A wire network of four cells at flux 3/8 per square

· 1 1
2 3 1
4 4 ·

Equal digits mark the unit squares of one cell, and thin wires follow the cells' outlines. With f = 3/8 flux quanta per square, bound the lowest eigenvalue λ of (−i d/ds − a)², where a is the vector potential along a wire and junctions are Kirchhoff. In a superconductor, λ sets the Little–Parks shift of Tc.

Bounds are rounded outwards (lower ones down, upper ones up). Percentages come from the printed bounds.

From the picture's lower left corner, the junctions are at A(1, 2), B(0, 1), C(1, 1), D(2, 1). A ring of length P whose flux is δ from an integer costs at least (2πδ/P)². Share out each wire's kinetic energy among rings:

cells enclosed | wires | P | flux | level | share | share×level ≥
1 | AD AD′ | 8 | 9/8 | π²/1024 | 3/10 | 0.002
2 | AB AC BC | 4 | 3/8 | 9π²/256 | 3/10 | 0.104
4 | BC BD CD | 6 | 3/4 | π²/144 | 1/10 | 0.006
1, 3 | AC AD′ CD | 8 | 3/2 | π²/64 | 7/10 | 0.107
2, 3, 4 | AB AD BD | 8 | 3/2 | π²/64 | 7/10 | 0.107

No wire's shares may exceed 1 in all, and each wire collects share×level from every ring through it. The phase θ is for later.

wire | cells beside it | ℓ | θ = 2πf∫x dy | share used | cost per probability
AB | 2 | 2 | 0 | 1 | 0.104 + 0.107 = 0.211
AC | 2, 3 | 1 | −3π/4 | 1 | 0.104 + 0.107 = 0.211
AD | 1, 3 | 2 | −3π/2 | 1 | 0.002 + 0.107 = 0.109
AD′ | 1 | 6 | −15π/4 | 1 | 0.002 + 0.107 = 0.109
BC | 2, 4 | 1 | 0 | 2/5 | 0.104 + 0.006 = 0.110
BD | 4 | 4 | 3π/2 | 4/5 | 0.006 + 0.107 = 0.113
CD | 3, 4 | 1 | 0 | 4/5 | 0.006 + 0.107 = 0.113

The cheapest wire bounds the whole, so λ ≥ 0.109, set by AD and AD′. From above, London's trial state has constant modulus. If its phase winds (1, 0, 0, 1) times around the cells, its loop currents 2πj obey Kirchhoff's equations, with lengths as resistances and winding − flux as the source:

8j₁ − 2j₃ = 1 − 9/8
4j₂ − j₃ − j₄ = −3/8
−2j₁ − j₂ + 4j₃ − j₄ = −3/8
−j₂ − j₃ + 6j₄ = 1 − 3/4

Thus j ≈ (−0.05474, −0.13458, −0.15648, −0.00684), and Σj×(right side) ≈ 0.11428. Times 4π², over the total length 17, this gives λ ≤ 0.2654. The windings (1, 0, 1, 1) give the next-lowest value, 0.3184.

Solving on each wire gives an exact count. The levels below k² number Σ⌊kℓ/π⌋ plus the negative pivots of the Hermitian matrix with diagonal Σ cot kℓ and off-diagonals −Σexp(iθ)/sin kℓ.

Here every kℓ is below π, so only the pivots count.

k | pivots, A to D | count
0.3917 | 3.44, 2.85, 3.85, 0.0040 | 0
0.3918 | 3.44, 2.84, 3.85, −0.00017 | 1

The count gives 0.153428 ≤ λ ≤ 0.153508. The rings reach 71% of that upper bound, and London's exceeds it by 73%.

The three methods at this and other fields:

flux f | rings' bound, best shares | λ | London's bound | windings
1/20 | 0.0192 | 0.0250 to 0.0251 | 0.0252 | (0, 0, 0, 0)
1/10 | 0.0771 | 0.0972 to 0.0973 | 0.101 | (0, 0, 0, 0)
1/5 | 0.0986 | 0.139 to 0.140 | 0.193 | (1, 0, 0, 1)
3/10 | 0.0569 | 0.112 to 0.113 | 0.159 | (1, 0, 0, 1)
3/8 | 0.114 | 0.153428 to 0.153508 | 0.266 | (1, 0, 0, 1)
2/5 | 0.0844 | 0.150 to 0.151 | 0.283 | (1, 0, 1, 1)
1/2 | 0.136 | 0.149 to 0.150 | 0.263 | (2, 1, 0, 1)